Quantum free energy of scalar vibrations on a three-dimensional net with coordination 3, 6 and 7 at T = 1/4

The infinite net has sites A, B, C and D in each cell (r₁,r₂,r₃). The bonds are A–B, A–C(−1,0,0), A–D(0,−1,0), B–B(0,0,1), B–C, B–C(0,−1,0), B–D, C–C(0,0,1), C–D, C–D(1,0,0), D–D(0,0,1) and their translates, where a bare letter means cell 0. Each site has one displacement u, with mass 1 on A, B, D and 4 on C. Bonds have energy ½κ(u − u′)², with κ = 1 on every bond. With ħ and Boltzmann's constant 1, bound W, the excess of the quantum over the classical free energy per mode.

Bounds are rounded outwards (lower ones down, upper ones up), and the gaps between them come from the printed numbers.

W is the mean of g = T ln(sinh y/y), y = 2√x, over the eigenvalues x = ω² of D, the matrix of force constants with each row divided by the mass of its site. As a sum of T ln(1 + x/ν²) over Matsubara frequencies ν, g(x) has derivatives of alternating sign. The absolute entries of D map the site weights (1, 3, 1, 3) to (10, 30, 11/2, 30), at most 10 times as much, so x ≤ 10.

Site A has one spring to mass 4 and two springs to mass 1, so Dᵢᵢ = 3 and (D²)ᵢᵢ = 3² + 1/4 + 2×1 = 45/4.
Each of the two sites B and D has two springs to mass 4 and four springs to mass 1, so Dᵢᵢ = 6 and (D²)ᵢᵢ = 6² + 2×1/4 + 4×1 = 81/2.
Site C has two springs to mass 4 and five springs to mass 1, so Dᵢᵢ = 7/4 and (D²)ᵢᵢ = (7/4)² + 2×1/16 + 5×1/4 = 71/16.

For k = 0, 1, …, the moments mₖ = ⟨xᵏ⟩ begin 1, 67/16, 1547/64, 41749/256, 1221379/1024, 37489417/4096. The means of (10 − x)xᵏ begin 93/16, 1133/64, 20131/256, 448581/1024, 11365743/4096.

A Gauss, Radau or Lobatto rule replaces the spectrum by a few weighted nodes with the same moments up to order K, fixing none, one or both ends of x's range as nodes. The others are the roots of a polynomial that is orthogonal under the weight which vanishes at those ends. The rule integrates a Hermite interpolant of g, whose remainder has one sign, so rules with a node at 0 give lower bounds and the others upper bounds.
K = 1: Lobatto gives (93/160) g(0) + (67/160) g(10), so W ≥ 0.396.
   Gauss gives g(67/16), so W ≤ 0.498.
K = 2: Radau gives 0.2746 g(0) + 0.7254 g(1547/268), so W ≥ 0.461.
   Radau gives 0.8358 g(1133/372) + 0.16419 g(10) ≈ 0.3231 + 0.1554, so W ≤ 0.479.
K = 3: Lobatto gives 0.18271 g(0) + 0.717057 g(4.4420) + 0.100236 g(10) ≈ 0 + 0.3734 + 0.0949, so W ≥ 0.4683.
   Gauss, from the roots of 13592x² − 126694x + 201987, gives 0.590313 g(2.04134) + 0.409687 g(7.27987) ≈ 0.16398 + 0.30904, so W ≤ 0.4731.
K = 4: Radau, from the roots of 807948x² − 8623345x + 18311789, gives 0.09454 g(0) + 0.5864 g(2.925) + 0.31908 g(7.7479) ≈ 0 + 0.2194 + 0.2518, so W ≥ 0.4712.
   Radau, from the roots of 1176988x² − 9454805x + 12873139, gives 0.501543 g(1.73724) + 0.45040 g(6.2958) + 0.04806 g(10) ≈ 0.12144 + 0.30537 + 0.04550, so W ≤ 0.4724.

Gaps are relative to the last row's midpoint, W ≈ 0.472, and K = 9 is skipped.
K | W ≥ | W ≤ | gap/W
5 | 0.47168 | 0.47202 | 0.072%
6 | 0.471852 | 0.471949 | 0.021%
7 | 0.471883 | 0.471917 | 0.0072%
8 | 0.4719016 | 0.4719108 | 0.0019%
10 | 0.47190638 | 0.47190736 | 0.00021%
11 | 0.47190664 | 0.47190698 | 7.2×10⁻⁵%
These rules and 16 exact moments took 0.2 s. The Wigner–Kirkwood series begins 67/96 − 1547/2880 + 41749/45360 − 1221379/604800 ≈ −0.9383, with growing terms from the second on. Over a range of T, K = 8 gives:
T | W ≥ | W ≤
1 | 0.166878 | 0.166879
1/2 | 0.300716 | 0.300717
1/4 | 0.471901 | 0.471911
1/8 | 0.63386 | 0.63411
1/16 | 0.75697 | 0.75794

The derivatives of √x and ln x alternate too, so the K = 11 rules put the zero-point energy per mode at 0.9668 ≤ ⟨ω⟩/2 ≤ 0.9681. For the classical free energy T⟨ln(ω/T)⟩ they give only the upper bound 0.4948, since the lower rule has a node at ω = 0.